A Delsarte–Yudin test of an eigenspace embedding of the point graph of a generalized hexagon of order (3, 3) as a ground state of 1/r⁶ on S⁹⁰

N = 364 classical particles lie on the unit sphere in ℝ⁹¹, and r is the chord between two. The energy E sums 1/r⁶ over all 66066 pairs, and E₀ is its minimum. The candidate is the vertices of the point graph of a generalized hexagon of order (3, 3), which is distance-regular with intersection array {12, 9, 9; 1, 1, 4}, projected on the eigenspace −4 of its adjacency matrix and normalized.

Bounds are rounded outwards (lower ones down, upper ones up). Unlike other decimals, differences from a bound (also as percentages) use its printed value.

A vertex has 12, 108, 243 others at graph distances 1, 2, 3. The eigenvalue equation for the inner products t_i at distance i reads 12t₁ = −4, 1 + 2t₁ + 9t₂ = −4t₁, t₁ + 2t₂ + 9t₃ = −4t₂, so they are −1/3, 1/9, −1/27. Their squares sum to 4 over all vertices, which confirms the dimension 364/4 = 91.

With t = x·y = 1 − r²/2, a pair has f(t) = 1/(2 − 2t)³. The zonal polynomials of S⁹⁰ are P₁ = t, P₂ = (91t² − 1)/90, P₃ = (31t³ − t)/30, P₄ = (2945t⁴ − 186t² + 1)/2760, P₅ = (1843t⁵ − 190t³ + 3t)/1656, … Decimals are calculated from unrounded values, and then rounded.
t | partners n | f | P₂ | P₃ | P₄ | P₅
−1/3 | 12 | 27/512 | 41/405 | −11/405 | 169/27945 | −47/50301
−1/27 | 243 | 19683/175616 | −319/32805 | 349/295245 | 0.00027188 | −6.1345×10⁻⁵
1/9 | 108 | 729/4096 | 1/729 | −5/2187 | −139/452709 | 767/12223143
So E/N = ½ Σ n f = 16539471/702464. The candidate's structure factors S_k = 1 + Σ n P_k are S₁ = 0, S₂ = 0, S₃ = 868/1215, S₄ = 166820/150903, S₅ = 0.98066, so it's a 2-design. Any configuration's S_k are sums of squares, and for h = Σ c_k P_k,
2E/N = 364c₀ − h(1) + Σ n (f − h) + Σ_(k≥1) c_k S_k.
A bound needs h ≤ f and c₁, c₂, … ≥ 0.

Interpolating f at its own −1/3, −1/3, −1/27, −1/27, 1/9, 1/9 gives Newton coefficients 27/512, 243/2048, 0.275529, 0.481843, 0.918865, 1.56234, and h = 0.133907 + 0.418989 P₁ + 0.86013 P₂ + 1.40115 P₃ + 1.78304 P₄ + 1.40382 P₅. It proves E₀/N ≥ 21.370, and misses the candidate by (c₃S₃ + c₄S₄ + c₅S₅)/2 ≈ 2.17.

In an ideal 3-design, the 363 partners would have Σt = −1, Σt² = 3, Σt³ = −1. Gauss quadrature puts them at the roots of 136t² + 45t − 1, that is at −0.3518, 0.0209, with weights 23.04, 339.96. Let h touch f nearby. The divided differences of f at −1/3, −1/3, 0, 0 are
order 0: 27/512, 27/512, 1/8, 1/8
order 1: 243/2048, 111/512, 3/8
order 2: 603/2048, 243/512
order 3: 1107/2048
Newton's products expand as
t + 1/3 = 1/3 + P₁
(t + 1/3)² = 100/819 + (2/3) P₁ + (90/91) P₂
(t + 1/3)²t = 2/273 + (40/279) P₁ + (60/91) P₂ + (30/31) P₃
So h = 24637/186368 + (24915/63488) P₁ + (60345/93184) P₂ + (16605/31744) P₃. The slack f − h = (9/2048)(t + 1/3)²t²(195 − 302t + 123t²)/(1 − t)³ is nonnegative on [−1, 1). Hence E₀/N ≥ (364c₀ − h(1))/2 = (364 × 24637/186368 − 217/128)/2, and
23.211 ≤ E₀/N ≤ 23.545.

These bounds differ by 0.334, which is 43% of the 0.773 saved over random positions. Of the slack, 3.6% comes from t = −1/27, 40.3% from t = 1/9 and 56.1% from S₃.

Lower degrees give 22.5 (degree 1, contacts at −0.003) and 22.90 (degree 2, contacts at −1, 0.006).